The order of 4 forms of HNSe, by two-sided energy bounds

A. HNSe lies in the yz plane, with z pointing from N to Se and H on the +y side. It has N–H = 1.03 Å, N–Se = 1.72 Å and ∠HNSe = 108°. Its state is the lowest ¹A′ in Cs, from 12a′² 13a′² 14a′² 15a′² 5a″² 16a′².
B. HNSe lies in the yz plane, with z pointing from N to Se and H on the +y side. It has N–H = 1.02 Å, N–Se = 1.71 Å and ∠HNSe = 124°. Its state is the lowest ³A″ in Cs, from 12a′² 13a′² 14a′² 15a′² 5a″² 16a′¹ 6a″¹.
C. HSeN lies in the yz plane, with z pointing from Se to N and H on the +y side. It has Se–H = 1.56 Å, Se–N = 1.66 Å and ∠HSeN = 108°. Its state is the lowest ¹A′ in Cs, from 12a′² 13a′² 14a′² 15a′² 5a″² 16a′².
D. HSeN lies in the yz plane, with z pointing from Se to N and H on the +y side. It has Se–H = 1.49 Å, Se–N = 1.82 Å and ∠HSeN = 95°. Its state is the lowest ³A″ in Cs, from 12a′² 13a′² 14a′² 15a′² 5a″² 16a′¹ 6a″¹.

At each geometry Ĥ is the Coulomb Hamiltonian of 12 electrons (30 more are frozen) in 9 orbitals: the highest occupied orbitals of restricted Hartree–Fock in cc-pVTZ, and the virtual combinations that complete the STO-3G space by largest overlap. Its rounded integrals define a finite-basis problem, not the continuum one. Bound the energy differences, in mEh, from k Lanczos steps on each Hartree–Fock (HF) determinant. Bounds are rounded outwards. Widths are taken from the printed bounds; other table entries, intermediate steps and diagnostics use unrounded values.

As exceptions, Ritz differences, bounds on differences and percentages based on them come from bounds that are already rounded.

Count each spectrum from its own HF energy (−2454.852 Eh for A), so that the first Lanczos element is a₁ = 0. Later diagonal elements are a_k, and off-diagonal ones b_k. β is the second level rounded down, proved by an untimed Cholesky factorization of the whole matrix with its lowest state lifted. Percentages are the largest uncertified weights of excitations.
form | HF energy | states | second level | β | largest part of b₁² | b₁ | a₂ | b₂
A | 0 | 1316 | 61% 16a′² → 6a″² | 101 | 16% 15a′ 5a″ → 6a″ 17a′ | 388.62 | 1681.00 | 772.36
B | −16.17321 | 1722 | 50% 15a′ → 16a′ | 46 | 7.9% 13a′ 14a′ → 18a′² | 310.77 | 1761.55 | 676.65
C | 45.10745 | 1316 | 65% 16a′² → 6a″² | 137 | 15% 15a′ 5a″ → 6a″ 18a′ | 337.22 | 1475.11 | 691.33
D | −0.27527 | 1722 | 73% 15a′ → 16a′ | 87 | 8.6% 14a′² → 18a′² | 248.50 | 1312.89 | 527.38

The lowest Ritz value U is an upper bound, and Temple's U − σ²/(β − U) a lower one. Lehmann's, the best from the same moments, is the lowest level after adding the diagonal element that makes β an eigenvalue. Take k = 2. For A, U = 1681.00/2 − √(1681.00²/4 + 388.62²) ≈ −85.49, with the residual σ = 772.36×85.49/√(388.62² + 85.49²) = 165.94, so Temple gives −85.49 − 165.94²/186.49 ≈ −233.2. Lehmann's extra element is 101 + 772.36²/(1681.00 − 101 + 388.62²/101) = 295.0, which gives −211.5. For B, U = 1761.55/2 − √(1761.55²/4 + 310.77²) ≈ −53.22, with the residual σ = 676.65×53.22/√(310.77² + 53.22²) = 114.21, so Temple gives −53.22 − 114.21²/99.22 ≈ −184.7. Lehmann's extra element is 46 + 676.65²/(1761.55 − 46 + 310.77²/46) = 166.0, which gives −170.0.

To enclose the difference between B and A (uncertified, 19.44), start from that of the HF energies, add a bound on the first one's correlation energy, and subtract the opposite bound on the second's. The correlation energies shown use Lehmann's bound:
k | ms | correlation, A | correlation, B | Ritz difference (no bound) | Temple | Lehmann | width/difference
1 | 4 | [−1495.4, 0] | [−2099.6, 0] | −16.2 | [−2115.8, 1479.3] | [−2115.8, 1479.3] | 180
2 | 8 | [−211.5, −85.4] | [−170.0, −53.2] | 16.0 | [−115.5, 163.9] | [−100.8, 142.2] | 12
3 | 12 | [−130.0, −98.5] | [−92.0, −59.8] | 22.53 | [−23.9, 67.0] | [−9.7, 54.1] | 3.3
4 | 16 | [−113.5, −102.9] | [−75.6, −62.5] | 24.23 | [0.6, 41.8] | [11.1, 34.9] | 1.2
6 | 24 | [−107.1, −105.4] | [−71.1, −66.5] | 22.73 | [−2.5, 25.9] | [18.1, 24.5] | 0.33
8 | 32 | [−106.10, −105.84] | [−70.6, −69.4] | 20.27 | [10.96, 20.74] | [19.06, 20.53] | 0.076
10 | 40 | [−105.934, −105.896] | [−70.38, −70.07] | 19.65 | [18.082, 19.726] | [19.342, 19.691] | 0.018
12 | 48 | [−105.919, −105.908] | [−70.318, −70.226] | 19.51 | [18.983, 19.544] | [19.416, 19.520] | 0.0053
16 | 63 | [−105.916, −105.915] | [−70.301, −70.293] | 19.45 | [19.381, 19.451] | [19.440, 19.450] | 0.00051

Against the uncertified −105.92 and −70.30, the printed upper bounds at k = 4 are off by 3.02 and 7.8, which cancel to 4.78 in their difference. In the enclosure they add, along with Lehmann's 7.58 and 5.3, to 23.7 before its own rounding. The first row to prove that B lies above A is k = 4. Hartree–Fock has them the other way round, by 16.2.

form | largest weights (uncertified) | correlation, k = 16 | above A | kJ/mol | CCSD(T), kJ/mol
A | 91% RHF and 4.4% 5a″² → 6a″² | [−105.916, −105.915] | 0 | 0 | 0
B | 87% ROHF and 2.8% 15a′ 5a″ → 16a′ 6a″ | [−70.301, −70.293] | [19.440, 19.450] | [51.03, 51.07] | 24
C | 89% RHF and 1.5% 5a″ → 6a″ | [−93.246, −93.244] | [57.776, 57.780] | [151.69, 151.71] | 140.5
D | 94% ROHF | [−53.920, −53.919] | [51.719, 51.722] | [135.78, 135.80] | 140.9

No other symmetry of the same spin in this space falls below these bounds. The last column, uncertified, correlates the valence electrons in all of cc-pVTZ. It puts B 53% below the middle of its interval, an effect of the small space that the bounds do not cover.